Weighted Anderson clusters for the spin-½ Heisenberg ladder with columnar dimerization

Each cell n ∈ ℤ has spins aₙ, bₙ, cₙ and dₙ of length ½ (ħ = 1), and

H = Σₙ [aₙ·cₙ + bₙ·dₙ + 0.25 (cₙ·aₙ₊₁ + dₙ·bₙ₊₁) + 0.5 (aₙ·bₙ + cₙ·dₙ)].

Bound the ground-state energy per cell, e, by sharing each coupling among its copies in a finite cluster, equally and then optimally.

Gaps and percentage ranges come from the printed, rounded bounds, and the ranges are rounded outwards (lower ends down, upper ends up).

If the translates of K add up to H, then e is at least K's lowest level. All bounds are verified and rounded outwards. On the consecutive sites a₁, b₁, c₁, d₁, a₂, b₂ (written a₁…b₂), equal shares give

K = a₁·c₁ + b₁·d₁ + (1/4) (c₁·a₂ + d₁·b₂ + a₁·b₁ + a₂·b₂) + (1/2) c₁·d₁.

The sectors of K begin at −1.778 for total spin 0 (5 multiplets), −1.527 for 1 (9), −0.606 for 2 (5) and 0.875 for 3 (1). So e ≥ −1.778.

The lowest multiplet has ⟨a₁·b₁⟩ = −0.19 and ⟨a₂·b₂⟩ = −0.72. To first order, moving part of a positive coupling to a copy with a higher mean raises the level. Optimizing and rounding gives

K = a₁·c₁ + b₁·d₁ + 0.25 c₁·a₂ + 0.25 d₁·b₂ + 0.5 a₁·b₁ + 0.5 c₁·d₁.

The sectors of K begin at −1.657 for total spin 0, −1.637 for 1, −0.697 for 2 and 0.875 for 3. So e ≥ −1.657.

Matrix-product states of bond dimension χ give e ≤ −1.223 (χ = 2), −1.6224 (χ = 4), −1.63036 (χ = 8) and −1.63041 (χ = 16 to 48). For 14 of the 32 clusters tried, picked by their results, the table has the lower bound with equal shares, that level's total spin, and the bound with optimized shares. A gap is the distance to −1.63041 as a fraction of |e| ≈ 1.63041.

cluster | spins | states | equal shares | total spin | gap | optimized | gap | time
d₁…a₃ | 6 | 64 | −1.646 | 1 | 0.96% | −1.646 | 0.96% | 0.01 s
c₁…a₃ | 7 | 128 | −1.770 | ½ | 8.6% | −1.645 | 0.89% | 0.03 s
a₁…d₂ | 8 | 256 | −1.647 | 0 | 1.0% | −1.644 | 0.83% | 0.03 s
a₁…a₃ | 9 | 512 | −1.641 | ½ | 0.65% | −1.6370 | 0.40% | 0.06 s
a₁…b₃ | 10 | 1024 | −1.724 | 0 | 5.7% | −1.6319 | 0.091% | 0.07 s
b₁…c₃ | 10 | 1024 | −1.641 | 1 | 0.65% | −1.6334 | 0.18% | 0.06 s
c₁…d₃ | 10 | 1024 | −1.724 | 0 | 5.7% | −1.6319 | 0.091% | 0.06 s
d₁…a₄ | 10 | 1024 | −1.6369 | 1 | 0.40% | −1.6336 | 0.20% | 0.05 s
a₁…c₃ | 11 | 2048 | −1.6380 | ½ | 0.47% | −1.6318 | 0.085% | 0.1 s
b₁…a₄ | 12 | 4096 | −1.6355 | 0 | 0.31% | −1.6318 | 0.085% | 0.4 s
c₁…b₄ | 12 | 4096 | −1.813 | 0 | 11% | −1.6316 | 0.073% | 0.5 s
a₁…a₄ | 13 | 8192 | −1.6362 | ½ | 0.36% | −1.63123 | 0.050% | 0.5 s
a₁…b₄ | 14 | 16384 | −1.699 | 0 | 4.2% | −1.63064 | 0.014% | 2 s
c₁…d₄ | 14 | 16384 | −1.699 | 0 | 4.2% | −1.63064 | 0.014% | 2 s

So −1.63064 ≤ e ≤ −1.63041. The lower bound comes from the row a₁…b₄, by a separate certificate that is not printed. Optimized, a₁…b₃ already beats the −1.6355 of twelve spins with equal shares. The cluster d₁…a₄, which cuts b₁·d₁, c₁·a₂, c₁·d₁ on the left and a₄·c₄, d₃·b₄, a₄·b₄ on the right, leaves an optimized gap of 0.00319, which is 2.1 times the 0.00149 of a₁…b₃, which cuts c₀·a₁, d₀·b₁ on the left and a₃·c₃, b₃·d₃ on the right. On a₁…c₃ optimizing gains 0.0062. With the rest kept equal, reweighting aₙ·cₙ and bₙ·dₙ alone recovers 5% of the unrounded gain; cₙ·aₙ₊₁ and dₙ·bₙ₊₁ alone, 20%; aₙ·bₙ and cₙ·dₙ alone, 0.6% (separate gains need not add up).

On c₁…d₄, the rounded shares below, listed from left to right, prove e ≥ −1.6319. This cluster's −1.63064 in the table above uses the shares before rounding. At the optimum, some state of the lowest level gives all copies of a term one mean. The means are uncertified.

term | copies' means at equal shares | new shares | common mean at the optimum | trial state
aₙ·cₙ | −0.68, −0.69, −0.70 | 0.49, 0.5, 0.01 | −0.673 | −0.674
bₙ·dₙ | −0.68, −0.69, −0.70 | 0.49, 0.5, 0.01 | −0.673 | −0.674
cₙ·aₙ₊₁ | −0.11, −0.06, −0.06 | 0.06, 0.13, 0.06 | −0.061 | −0.060
dₙ·bₙ₊₁ | −0.11, −0.06, −0.06 | 0.06, 0.13, 0.06 | −0.061 | −0.060
aₙ·bₙ | −0.22, −0.22, −0.21 | 0.21, 0.28, 0.01 | −0.253 | −0.253
cₙ·dₙ | −0.73, −0.23, −0.22, −0.22 | 0, 0.27, 0.23, 0 | −0.253 | −0.253

The classical energy is −0.875, so fluctuations deepen it by 86.3 to 86.4%. Linear spin-wave theory gives −1.4093, above [−1.63064, −1.63041].

With coupling J on aₙ·bₙ and cₙ·dₙ, the cluster a₁…b₂ has these rounded best shares. The upper bounds use χ ≤ 16.

J | equal-share bound | shares of aₙ·bₙ | e ≥ | e ≤
0.25 | −1.636 | 0.25, 0 | −1.561 | −1.539
0.75 | −1.958 | 0.75, 0 | −1.820 | −1.791
1 | −2.177 | 1, 0 | −2.041 | −2.015
1.5 | −2.714 | 1.5, 0 | −2.606 | −2.586